The monomer–dimer gas on the star (3.12.12) lattice with two types of bond

The infinite star (3.12.12) lattice has sites A to F in each cell (r₁,r₂). With a bare letter meaning cell 0, the bonds of type 1 are the translates of A–B, A–C, B–C, D–E, D–F and E–F; those of type 2 are the translates of A–F(0,−1), B–E(−1,0) and C–D. Dimers cover bonds, no two sharing a site, with activity z on type 1 and 2z on type 2, where z = 1/4. Bound the pressure p = lim (ln Z)/N per site.

Bounds are rounded outwards (lower ones down, upper ones up). Gaps and percentages come from the printed numbers.

By Heilmann–Lieb the matching polynomial's roots are real, with squares x ≤ 4×3 = 12, as a path continues along bonds of total weight at most 3. So p is the mean of g(x) = ½ ln(1 + (1/4)x), whose derivatives alternate in sign. By Godsil, ⟨xᵏ⟩ counts closed walks of length 2k on the tree of self-avoiding paths, each outward step weighted by its activity over z.

From any site, the paths of 1, 2, … steps weigh 4, 10, 24, 56, 136, and the closed walks of 2, 4, … steps 4, 4² + 2×3 + 2×2 = 26, 4³ + 2×4×10 + 2×3² + 2×2² + 24 = 194, then 1542 and 12714.
With two rings of 3 bonds per cell, of total weight 2, the mean first departs from that on the tree of all non-reversing paths at k = 3: 196 − 6×2/6 = 194.

For k = 0, 1, …, the moments mₖ = ⟨xᵏ⟩ begin 1, 4, 26, 194, 1542, 12714, 107398, 923066. The means of (12 − x)xᵏ begin 8, 22, 118, 786, 5790, 45170.

A Gauss, Radau or Lobatto rule replaces the spectrum by a few weighted nodes with the same moments up to order K, fixing none, one or both ends of x's range as nodes. The others are the roots of a polynomial that is orthogonal under the weight which vanishes at those ends. The rule integrates a Hermite interpolant of g, whose remainder has one sign, so rules with a node at 0 give lower bounds and the others upper bounds.
K = 1: Lobatto gives (2/3) g(0) + (1/3) g(12), so p ≥ 0.231.
   Gauss gives g(4), so p ≤ 0.347.
K = 2: Radau gives (5/13) g(0) + (8/13) g(13/2), so p ≥ 0.296.
   Radau gives (32/37) g(11/4) + (5/37) g(12) ≈ 0.226 + 0.094, so p ≤ 0.320.
K = 3: Lobatto gives (115/354) g(0) + 0.61806 g(59/11) + (25/438) g(12) ≈ 0 + 0.2628 + 0.0396, so p ≥ 0.3024.
   Gauss, from the roots of x² − 9x + 10, gives 0.5781 g((9 − √41)/2) + 0.42191 g((9 + √41)/2) ≈ 0.08126 + 0.22645, so p ≤ 0.3078.
K = 4: Radau, from the roots of 25x² − 281x + 614, gives (70/307) g(0) + 0.4499 g(2.970) + 0.3221 g(8.270) ≈ 0 + 0.1249 + 0.1805, so p ≥ 0.3054.
   Radau, from the roots of 115x² − 923x + 842, gives 0.52096 g(1.0495) + 0.4569 g(6.977) + (70/3163) g(12) ≈ 0.06069 + 0.23062 + 0.01534, so p ≤ 0.3067.
K = 5: Lobatto, from the roots of 421x² − 4329x + 8178, gives 0.2024 g(0) + 0.425010 g(2.49405) + 0.3635187 g(7.788611) + 0.0090582 g(12) ≈ 0 + 0.1029782 + 0.1964527 + 0.0062787, so p ≥ 0.30570.
   Gauss, from the roots of 35x³ − 485x² + 1684x − 916, gives 0.40545 g(0.66530) + 0.344144 g(4.55425) + 0.250410 g(8.63759) ≈ 0.031191 + 0.130798 + 0.144033, so p ≤ 0.30603.
K = 6: Radau, from the roots of 229x³ − 3694x² + 16871x − 18782, gives 0.15526 g(0) + 0.35382 g(1.6459) + 0.288033 g(5.62296) + 0.202891 g(8.86215) ≈ 0 + 0.060969 + 0.126426 + 0.118488, so p ≥ 0.305883.
   Radau, from the roots of 2483x³ − 32012x² + 100243x − 47446, gives 0.373655 g(0.573759) + 0.332945 g(4.00671) + 0.2899133 g(8.312004) + 0.0034865 g(12) ≈ 0.0250426 + 0.1155295 + 0.1629719 + 0.0024167, so p ≤ 0.305961.

Gaps are relative to the last row's midpoint, p ≈ 0.306, and K = 9 is skipped.
K | p ≥ | p ≤ | gap/p
6 | 0.305883 | 0.305961 | 0.025%
7 | 0.305899 | 0.305921 | 0.0072%
8 | 0.3059106 | 0.3059161 | 0.0018%
10 | 0.30591251 | 0.30591291 | 0.00013%
11 | 0.30591259 | 0.30591271 | 3.9×10⁻⁵%
These rules and 16 exact moments took 0.1 s. The Mayer series begins 1/2 − 13/32 + 97/192 − 771/1024 ≈ −0.1540, with growing terms from the second on. Over a range of z, K = 8 gives:
z | p ≥ | p ≤
1/16 | 0.105408 | 0.105409
1/8 | 0.185402 | 0.185403
1/4 | 0.305910 | 0.305917
1/2 | 0.47085 | 0.47096
1 | 0.67803 | 0.67897
5/2 | 1.0045 | 1.0116

The covered share of the sites is ρ = ⟨zx/(1 + zx)⟩. Its derivatives in x alternate too, and the rules without the top node are Padé approximants. These are the first few.
ρ ≤ 4z/(1 + 4z) = 0.5000
ρ ≥ 8z/(2 + 13z) ≥ 0.3809
ρ ≤ (4z + 10z²)/(1 + 9z + 10z²) ≤ 0.4194
ρ ≥ (100z + 474z²)/(25 + 281z + 614z²) ≥ 0.4087
ρ ≤ (140z + 1030z² + 916z³)/(35 + 485z + 1684z² + 916z³) ≤ 0.4122
K = 11 gives 0.4114719 ≤ ρ ≤ 0.4114734. The Bethe approximation, which ignores rings, gives p ≈ 0.30630, and that lies 0.13% of p above the upper bound.